Magnetization curves of an Ising model on the oblique lattice, with J₁, J₂, J₃ and J₄

The infinite oblique lattice consists of the integer points (x, y), with metric R² = 3x² + 2xy + 4y². Each site has a spin σ = ±1, and H = Σ J σᵢσⱼ, counting each pair once, with couplings labelled by symmetry class.

class | R² | example | pairs per site
1 | 3 | (0,0) to (1,0) | 1
2 | 4 | (0,0) to (0,1) | 1
3 | 5 | (1,0) to (0,1) | 1
4 | 9 | (0,0) to (1,1) | 1

Bound the least energy per site E₀ at each magnetization M from 0 to 1, for (J₁, J₂, J₃, J₄) = (5, −1, −2, 2), (5, 2, 2, −1), (4, 3, 2, 1), (12, 6, 2, 3) and (5, 3, 1, 1).

With spatial averages M = ⟨σ⟩ and C = ⟨σᵢσⱼ⟩, the energy per site is E = J₁C₁ + J₂C₂ + J₃C₃ + J₄C₄. An inequality that holds in every state of a small cluster can be averaged over all the cluster's symmetry images. That makes it a linear constraint on these moments in any configuration, periodic or not. Below, a, b, c, … are the values on a cluster's sites, in order, and brackets give the classes of their pairs. Coexisting domains of two structures attain the chord between their points (M, E). Kanamori's method proves a chord to be E₀ by writing E minus the chord as a sum of nonnegative terms.

For (5, −1, −2, 2), E = 5C₁ − C₂ − 2C₃ + 2C₄. A search of periodic cells suggests these structures, with moments (M, C₁, C₂, C₃, C₄):
I: σ = −1 only where x ≡ 0 mod 2 (2-site cell); (0, −1, 1, −1, −1); E = −6
II: σ = −1 only where x + y ≡ 0 mod 3 (3-site cell); (1/3, −1/3, −1/3, 1, −1/3); E = −4
III: σ = +1 everywhere; (1, 1, 1, 1, 1); E = 4

On the pair a (0,0), b (1,1) [in class 4], L₁ = ⟨(1−a)(1−b)⟩ = 1 − 2M + C₄ ≥ 0.
On (0,0), (1,0) [in class 1], L₂ = ⟨(1−a)(1−b)⟩ = 1 − 2M + C₁ ≥ 0.
On the triangle a (0,0), b (1,0), c (0,1) [ab in class 1; ac in 2; bc in 3], ⟨(a+b−c)²⟩ = 3 + 2C₁ − 2C₂ − 2C₃ ≥ 1, as the sum is odd, so L₃ = 1 + C₁ − C₂ − C₃ ≥ 0.
On (0,0), (1,0), (1,1) [ab in 1; bc in 2; ac in 4], (a+b+c)² ≥ 1 gives L₄ = 1 + C₁ + C₂ + C₄ ≥ 0.
Chord I–II is exact, as E − (6M − 6) = L₁ + 2L₂ + 2L₃ + L₄ ≥ 0.
Chord II–III is exact, as E − (12M − 8) = 2L₁ + 4L₂ + L₃ + (1 − C₃) ≥ 0.

So in a field, with energy E − hM, M = 0 for 0 < h < 6, M = 1/3 for 6 < h < 12 and M = 1 for h > 12. A linear program at fixed M also bounds E₀, starting from the range that the one-site moment leaves each term alone (Fréchet's inequalities). The table gives its bound at the M of I and II as larger clusters are admitted, and the worst gap there, relative to the 6 by which I beats a random arrangement with the same M, which has E = 0.

M | 0 | 1/3 | gap
each term alone (Fréchet) | −10 | −16/3 | 67%
plus L on ≤ 3 sites | −6 | −4 | 0

For (5, 2, 2, −1), E = 5C₁ + 2C₂ + 2C₃ − C₄. The candidates are:
IV: σ = −1 only where x + y ≡ 0 mod 2 (2-site cell); (0, −1, −1, 1, 1); E = −6
V: σ = −1 only where x − y ≡ 0 mod 3 (3-site cell); (1/3, −1/3, −1/3, −1/3, 1); E = −4
III: M = 1, E = 8

On the sites of L₃, (a+b+c)² ≥ 1 gives L₅ = 1 + C₁ + C₂ + C₃ ≥ 0.
Chord IV–V is exact, as E − (6M − 6) = 3L₂ + 2L₅ + (1 − C₄) ≥ 0.
On (1,0), (0,1) [in class 3], L₆ = ⟨(1−a)(1−b)⟩ = 1 − 2M + C₃ ≥ 0.
On (0,0), (0,1) [in class 2], L₇ = ⟨(1−a)(1−b)⟩ = 1 − 2M + C₂ ≥ 0.
Chord V–III is exact, as E − (18M − 10) = 5L₂ + 2L₆ + 2L₇ + (1 − C₄) ≥ 0.
So M = 0 for 0 < h < 6, M = 1/3 for 6 < h < 18 and M = 1 for h > 18. At M = 0 the linear program's bound, with Fréchet's inequalities always kept, drops from −6 to −10 without L₅. No other single L matters there.

For (4, 3, 2, 1), E = 4C₁ + 3C₂ + 2C₃ + C₄. The candidates are:
IV: M = 0, E = −4
V: M = 1/3, E = −2
VI: σ = −1 only where 2x + y ≡ 0 mod 4 (4-site cell); (1/2, 0, 0, 0, 0); E = 0
III: M = 1, E = 10

On the parallelogram a (0,0), b (1,0), c (0,1), d (1,1) [ab, cd in 1; ac, bd in 2; bc in 3; ad in 4], ⟨(a+b+c+d−1)²⟩ = 5 − 8M + 4C₁ + 4C₂ + 2C₃ + 2C₄ ≥ 1, so L₈ = 2 − 4M + 2C₁ + 2C₂ + C₃ + C₄ ≥ 0.
Chord IV–V is exact, as E − (6M − 4) = L₂ + L₅ + L₈ ≥ 0.
Chord V–VI is exact, as E − (12M − 6) = 2L₂ + L₆ + L₇ + L₈ ≥ 0.
Chord VI–III is exact, as E − (20M − 10) = L₁ + 4L₂ + 2L₆ + 3L₇ ≥ 0.
So M = 0 for 0 < h < 6, M = 1/3 for 6 < h < 12, M = 1/2 for 12 < h < 20 and M = 1 for h > 20. At M = 0 the linear program's bound drops from −4 to −5 without L₅. No other single L matters there.

For (12, 6, 2, 3), E = 12C₁ + 6C₂ + 2C₃ + 3C₄. The candidates are:
IV: M = 0, E = −13
II: M = 1/3, E = −5
VI: M = 1/2, E = 0
III: M = 1, E = 23

Chord IV–II is exact, as E − (24M − 13) = 6L₂ + 3L₈ + (1 − C₃) ≥ 0.
Chord II–VI is exact, as E − (30M − 15) = L₁ + 8L₂ + 2L₇ + 2L₈ ≥ 0.
Chord VI–III is exact, as E − (46M − 23) = 3L₁ + 12L₂ + 2L₆ + 6L₇ ≥ 0.
So M = 0 for 0 < h < 24, M = 1/3 for 24 < h < 30, M = 1/2 for 30 < h < 46 and M = 1 for h > 46.

For (5, 3, 1, 1), E = 5C₁ + 3C₂ + C₃ + C₄. The candidates are:
IV: M = 0, E = −6
VI: M = 1/2, E = 0
III: M = 1, E = 10

Chord IV–VI is exact, as E − (12M − 6) = 3L₂ + L₇ + L₈ ≥ 0.
Chord VI–III is exact, as E − (20M − 10) = L₁ + 5L₂ + L₆ + 3L₇ ≥ 0.
So M = 0 for 0 < h < 12, M = 1/2 for 12 < h < 20 and M = 1 for h > 20.

The searches whose results were kept took under 0.01 s, with candidate clusters and inequalities already listed.